Temple and Schur bounds for Fe₄ as a sulfide-bridged chain

Sites 1, 2, 4 are Fe²⁺ (s = 2); site 3 is Fe³⁺ (s = 5/2). H = Σ J Sᵢ·Sⱼ over 3 bonds (model values, cm⁻¹):
J = 120 on 2–3, 3–4
J = 100 on 1–2
Bound E(S), the lowest energy of total spin S, and find the ground state's spin.

Bounds are rounded outwards (lower ones down, upper ones up), and the squared elements w and the terms of Schur's sum are rounded up. Errors and differences come from the printed numbers.

With S(…) summing spins, H is H₀ = 120 S(2,4)·S₃ plus V = 100 S₁·S₂. If S(2,4) and S(2,3,4) have spins a and b, H₀ has Kambe's levels ε = −60 a(a+1) + 60 b(b+1) − 525. Also 100 S₁·S₂ ≥ −100×2×(2 + 1) = −600.

By Weyl, a sector's nth level is at least its nth ε − 600; ρ is this bound for n = 2. Its first Kambe state has ⟨H⟩ = η ≥ E, where each bond of V adds J × projection factors × the dot product of the groups it joins. V's squared elements w to other states follow from 6j symbols, and only nonzero ones are listed. Temple gives E ≥ η − Σw/(ρ − η) if η < ρ. The Schur complement gives E ≥ L if L < ρ and Σ w/(ε − 600 − L) ≤ η − L.

S = 1/2, 9 multiplets: (a, b) = (4, 3/2) at ε = −1500, (4, 5/2) at −1200, (3, 3/2) at −1020, (3, 5/2) at −720, …
  η = −1500 + 100×(−9/2) = −1950, and ρ = −1800.
  To (4, 5/2) at −1200: w = 100²×1/2 = 5000
  To (3, 3/2) at −1020: w = 100²×243/140 < 17358
  To (3, 5/2) at −720: w = 100²×1/70 < 142.9
  Temple: E ≥ −1950 − 22500.9/150 ≥ −2100.1.
  Schur: L = −2017 works, as 5000/217 + 17358/397 + 142.9/697 ≤ 23.05 + 43.73 + 0.21 = 66.99 ≤ 67.

S = 3/2, 15 multiplets: (a, b) = (4, 3/2) at ε = −1500, (3, 1/2) at −1200, (4, 5/2) at −1200, (3, 3/2) at −1020, …
  η = −1500 + 100×(−3) = −1800, and ρ = −1800.
  To (3, 1/2) at −1200: w = 100²×27/14 < 19286
  To (4, 5/2) at −1200: w = 100²×7/4 = 17500
  To (3, 3/2) at −1020: w = 100²×27/35 < 7715
  To (3, 5/2) at −720: w = 100²×1/20 = 500
  Temple fails, as η ≥ ρ.
  Schur: L = −2002.6 works, as 19286/202.6 + 17500/202.6 + 7715/382.6 + 500/682.6 ≤ 95.2 + 86.38 + 20.17 + 0.74 = 202.49 ≤ 202.6.

S = 5/2, 18 multiplets: (a, b) = (4, 3/2) at ε = −1500, (3, 1/2) at −1200, (4, 5/2) at −1200, (3, 3/2) at −1020, …
  η = −1500 + 100×(−1/2) = −1550, and ρ = −1800.
  To (3, 1/2) at −1200: w = 100²×3 = 30000
  To (4, 5/2) at −1200: w = 100²×3 = 30000
  To (3, 3/2) at −1020: w = 100²×3/140 < 214.3
  To (3, 5/2) at −720: w = 100²×3/35 < 857.2
  Temple fails, as η ≥ ρ.
  Schur: L = −1950.6 works, as 30000/150.6 + 30000/150.6 + 214.3/330.6 + 857.2/630.6 ≤ 199.21 + 199.21 + 0.65 + 1.36 = 400.43 ≤ 400.6.

S = 7/2, 18 multiplets: (a, b) = (4, 3/2) at ε = −1500, (4, 5/2) at −1200, (3, 3/2) at −1020, (4, 7/2) at −780, …
  η = −1500 + 100×3 = −1200, and ρ = −1800.
  To (4, 5/2) at −1200: w = 100²×3 = 30000
  To (3, 3/2) at −1020: w = 100²×27/35 < 7715
  To (3, 5/2) at −720: w = 100²×3/35 < 857.2
  Temple fails, as η ≥ ρ.
  Schur: L = −1848.9 works, as 30000/48.9 + 7715/228.9 + 857.2/528.9 ≤ 613.5 + 33.71 + 1.63 = 648.84 ≤ 648.9.

Diagonalization certifies −1985.679 ≤ E(1/2) ≤ −1985.678. Errors from that upper end, relative to η − E ≈ −1950 + 1985.678 = 35.678, with Schur and Ritz keeping the lowest Kambe states exactly:
  Weyl: ≥ −2100 (320%)
  Temple: ≥ −2100.1 (321%)
  1 state: ≥ −2017 (88%), ≤ −1950 (100%)
  2 states: ≥ −2002.9 (48%), ≤ −1963.7 (62%)
  3 states: ≥ −1987.8 (5.9%), ≤ −1982.5 (8.9%)
  5 states: ≥ −1985.79 (0.31%), ≤ −1985.46 (0.61%)
  8 states: ≥ −1985.679 (<0.01%), ≤ −1985.677 (<0.01%)
Second-order perturbation theory, −1950 − 5000/300 − 17358/480 − 142.9/780 ≈ −2003.0, is too low by 49% of η − E.

For other spins Weyl gives E(9/2) ≥ −1800 from (4, 5/2), E(11/2) ≥ −1380 from (4, 7/2), E(13/2) ≥ −840 from (4, 9/2), and no less for the rest. That leaves S = 1/2 and 3/2 open. With every sector diagonalized, E(1/2) ≤ −1985.678 and any other spin has E ≥ −1894.89, so 1/2 is lowest, by at least 90.788 cm⁻¹.